Hydrogen in a spherical cavity: hypervirial bounds

In atomic units, H = −½∇² − 1/r acts in the 3D continuum region r < 10, with ψ = 0 at r = 10. Use moments of the density to locate E, the second level with ℓ = 3, and its force on the wall at r = R = 10, meaning −∂E/∂R at fixed potential. Levels are counted within that sector.

Bounds, including intermediate ones, are rounded outwards (lower ones down, upper ones up). Gaps come from the printed numbers.

With r = 10x and e = 200E, u = r × (radial function) obeys −u″ + Qu = eu, where Q = 12/x² − 20/x. Let ∫u² dx = 1 and w = u′(1)². For g(0) = 0, the commutator with g∂ + ∂g gives ⟨Dg⟩ = g(1)w, where Dg = ½g‴ + 2(e − Q)g′ − Q′g. So
  g = x: w = 2e + 20⟨1/x⟩
  g = x²: w = 4e⟨x⟩ − 24⟨1/x⟩ + 60
  g = x³: w = 6e⟨x²⟩ − 45 + 100⟨x⟩
  g = x⁴: w = 8e⟨x³⟩ − 60⟨x⟩ + 140⟨x²⟩
  g = x⁵: w = 10e⟨x⁴⟩ − 66⟨x²⟩ + 180⟨x³⟩
  g = x⁶: w = 12e⟨x⁵⟩ − 60⟨x³⟩ + 220⟨x⁴⟩
  g = x⁷: w = 14e⟨x⁶⟩ − 39⟨x⁴⟩ + 260⟨x⁵⟩
  g = x⁸: w = 16e⟨x⁷⟩ + 300⟨x⁶⟩
If Dg > 0 inside and g(1) ≤ 0, the two sides have opposite signs, so no level has that e. Dg is linear in e, so checking two energies excludes all between. The windows below are placed knowing the levels, from local-energy bounds.

g = 6x − 94x² + 629x³ − 2218x⁴ + 4329x⁵ − 4675x⁶ + 2611x⁷ − 588x⁸ has g(1) = 0 and
  x·Dg = e(12x − 376x² + 3774x³ − 17744x⁴ + 43290x⁵ − 56100x⁶ + 36554x⁷ − 9408x⁸) + 2376 − 33945x + 195980x² − 596234x³ + 1059720x⁴ − 1130329x⁵ + 678860x⁶ − 176400x⁷.
At e = 31 that is 2376 − 33573x + 184324x² − 479240x³ + 509656x⁴ + 211661x⁵ − 1060240x⁶ + 956774x⁷ − 291648x⁸, which stays above 0.63 on 0 < x < 1, coming closest near x = 0.55.
At e = 41 that is 2376 − 33453x + 180564x² − 441500x³ + 332216x⁴ + 644561x⁵ − 1621240x⁶ + 1322314x⁷ − 385728x⁸, which stays above 0.42 on 0 < x < 1, coming closest near x = 0.48.
This excludes 31 ≤ e ≤ 41.

g = 9x − 128x² + 762x³ − 2269x⁴ + 3076x⁵ − 5600x⁷ + 7332x⁸ − 4022x⁹ + 840x¹⁰ has g(1) = 0 and
  x·Dg = e(18x − 512x² + 4572x³ − 18152x⁴ + 30760x⁵ − 78400x⁷ + 117312x⁸ − 72396x⁹ + 16800x¹⁰) + 3252 − 41970x + 212340x² − 520676x³ + 553680x⁴ + 218400x⁵ − 1456000x⁶ + 1958280x⁷ − 1246520x⁸ + 319200x⁹.
At e = 47 that is 3252 − 41124x + 188276x² − 305792x³ − 299464x⁴ + 1664120x⁵ − 1456000x⁶ − 1726520x⁷ + 4267144x⁸ − 3083412x⁹ + 789600x¹⁰, which stays above 1.1 on 0 < x < 1, coming closest near x = 0.50.
At e = 50 that is 3252 − 41070x + 186740x² − 292076x³ − 353920x⁴ + 1756400x⁵ − 1456000x⁶ − 1961720x⁷ + 4619080x⁸ − 3300600x⁹ + 840000x¹⁰, which stays above 1 on 0 < x < 1, coming closest near x = 0.49.
This excludes 47 ≤ e ≤ 50.

Local-energy bounds show that the second level is the only one between e = 50 and 108, with the next Δ ≈ 74.3 higher. For each degree of g, linear programs extend chains of excluded windows inwards from those two values until the steps become small, each aimed part of the way to the known level and checked exactly. On what is left, any g with g(1) = 1 puts w between the extremes of Dg.
degree | new windows | e ≥ | e ≤ | gap/Δ | w ≥ | w ≤ | seconds
4 | 0 | 50 | 108 | 0.78 | – | – | 0.03
6 | 0 | 50 | 108 | 0.78 | – | – | 0.06
8 | 0 | 50 | 108 | 0.78 | – | – | 0.07
10 | 3 | 61 | 108 | 0.63 | – | – | 0.1
12 | 17 | 68.5 | 76.7 | 0.11 | 175 | 193 | 0.6
14 | 12 | 70.02 | 70.94 | 0.012 | 178.8 | 180.8 | 0.7
16 | 12 | 70.480 | 70.571 | 0.0012 | 179.81 | 180.01 | 0.9
The best of these give 0.35240 ≤ E ≤ 0.35286, and the force w/(2R³) = w/2000 lies between 0.08990 and 0.09001.

The eigenfunction has e ≈ 70.5, ⟨1/x⟩ ≈ 1.943, ⟨x⟩ ≈ 0.5904 and ⟨x²⟩ ≈ 0.3920 (uncertified), so the first relation reads w ≈ 141.0 + 38.9 ≈ 180.